Squares of spin sums for a Heisenberg magnet on the complete graph of five sites

Site i has spin sᵢ and spin vector Sᵢ (ħ = 1). Enclose the lowest eigenvalue E₀ of
  (a) H = 3S₁·S₂ + 3S₁·S₃ − S₁·S₄ + S₁·S₅ − S₂·S₃ + 3S₂·S₄ + S₂·S₅ + 3S₃·S₄ + S₃·S₅ + S₄·S₅, with all spins 3/2
  (b) H = 3S₁·S₂ + 3S₁·S₃ + S₁·S₄ + 2S₁·S₅ + 3S₂·S₃ + S₂·S₄ + 2S₂·S₅ + S₃·S₄ + 2S₃·S₅ + S₄·S₅, with all spins 3/2

Bounds are rounded outwards (lower ones down, upper ones up). Percentages come from the rounded numbers as printed, and those for product states are rounded up.

(a) Each Sᵢ² is a number, so any diagonal may be added to the matrix of couplings. The diagonal (7, 7, 7, 7, 1/2) makes it positive semidefinite:
  2H + 7S₁² + 7S₂² + 7S₃² + 7S₄² + (1/2)S₅² = (1/2)(2S₁ + 2S₂ + 2S₃ + 2S₄ + S₅)² + (1/5)(5S₁ + S₂ + S₃ − 3S₄)² + (4/5)(S₂ + S₃ + 2S₄)² + 4(S₂ − S₃)².
So E₀ ≥ −[7·(15/4) + 7·(15/4) + 7·(15/4) + 7·(15/4) + (1/2)·(15/4)]/2 = −855/16 = −53.4375. Not every square can vanish:
  (2S₁ + 2S₂ + 2S₃ + 2S₄ + S₅)² ≥ 7/4. With A = S₁ + S₂ + S₃ + S₄ and B = S₅ it equals 2(A + B)² + 2A² − B², which is least when A + B, A and B have the spins 1/2, 1 and 3/2.
  (S₂ + S₃ + 2S₄)² ≥ 3. With A = S₂ + S₃ and B = S₄ it equals 2(A + B)² − A² + 2B², which is least when the spins are 1/2, 2 and 3/2.
  (S₂ − S₃)² ≥ 3. With A = S₂ and B = S₃ it equals −(A + B)² + 2A² + 2B², which is least when the spins are 3, 3/2 and 3/2.
This adds [(1/2)·(7/4) + (4/5)·3 + 4·3]/2, and E₀ ≥ −229/5 = −45.8.

For an upper bound, take coherent spins in a plane, with sites 1 to 5 at 0°, 180°, 180°, 0°, 60°. Each bond gives its coupling times sᵢsⱼ times a cosine. Leaving out any zeros, ⟨H⟩ = (27/4)·(−1) + (27/4)·(−1) − 9/4 + (9/4)·(1/2) − 9/4 + (27/4)·(−1) + (9/4)·(−1/2) + (27/4)·(−1) + (9/4)·(−1/2) + (9/4)·(1/2) = −63/2 = −31.5. For classical vectors of lengths sᵢ the same identity gives H ≥ −513/16, so no product state is more than 1.8% deeper.

To do better, take the state with
  S₂ + S₃ (spin 3) and S₁ + S₄ (spin 3) coupled to spin 0, with scalar product −12
  S₅ᶻ = 3/2
In a group of sites at its largest spin p, Sᵢ acts as sᵢ/p times the group's spin, and an inner bond gives sᵢsⱼ. A bond between separate factors of the state gives ⟨Sᵢᶻ⟩⟨Sⱼᶻ⟩. This gives ⟨H⟩ = 3·(−3) + 3·(−3) − 9/4 − 9/4 + 3·(−3) + 3·(−3) = −81/2 = −40.5.

Hence −45.8 ≤ E₀ ≤ −40.5, a gap of 13% of the trial energy's depth below the spectrum's mean (at 0). Numerically (uncertified) E₀ ≈ −40.5000, so the lower bound has all of the slack.

(b) The diagonal (3, 3, 3, 2/3, 5/3) makes the couplings positive semidefinite:
  2H + 3S₁² + 3S₂² + 3S₃² + (2/3)S₄² + (5/3)S₅² = (1/6)(3S₁ + 3S₂ + 3S₃ + 2S₄ + 3S₅)² + (1/6)(3S₁ + 3S₂ + 3S₃ + S₅)².
So E₀ ≥ −[3·(15/4) + 3·(15/4) + 3·(15/4) + (2/3)·(15/4) + (5/3)·(15/4)]/2 = −85/4 = −21.25. Also
  (3S₁ + 3S₂ + 3S₃ + 2S₄ + 3S₅)² ≥ 3. With A = S₁ + S₂ + S₃ + S₅ and B = S₄ it equals 6(A + B)² + 3A² − 2B², which is least when the spins are 1/2, 1 and 3/2.
  (3S₁ + 3S₂ + 3S₃ + S₅)² ≥ 3. With A = S₁ + S₂ + S₃ and B = S₅ it equals 3(A + B)² + 6A² − 2B², which is least when the spins are 1, 1/2 and 3/2.
This adds [(1/6)·3 + (1/6)·3]/2, and E₀ ≥ −83/4 = −20.75.

For an upper bound, take coherent spins in a plane, with sites 1 to 5 at 0°, 270°, 150°, 270°, 90°. Then ⟨H⟩ = (27/4)·(−√3/2) + (27/4)·(−1/2) + 9/4 + (9/2)·(−1) + (9/4)·(−1/2) + (9/2)·(1/2) + (9/4)·(−1) = −27/4 − 27√3/8 ≤ −12.5956. For classical vectors the same identity gives H ≥ −51/4, so no product state is more than 1.3% deeper.

To do better, take the state with
  the singlets S₁·S₅ = S₂·S₃ = −15/4
  S₄ᶻ = 3/2
This gives ⟨H⟩ = 2·(−15/4) + 3·(−15/4) = −75/4 = −18.75.

Hence −20.75 ≤ E₀ ≤ −18.75, a gap of 11% of the trial energy's depth below the spectrum's mean (at 0). Numerically E₀ ≈ −20.7500, so the upper bound has all of the slack.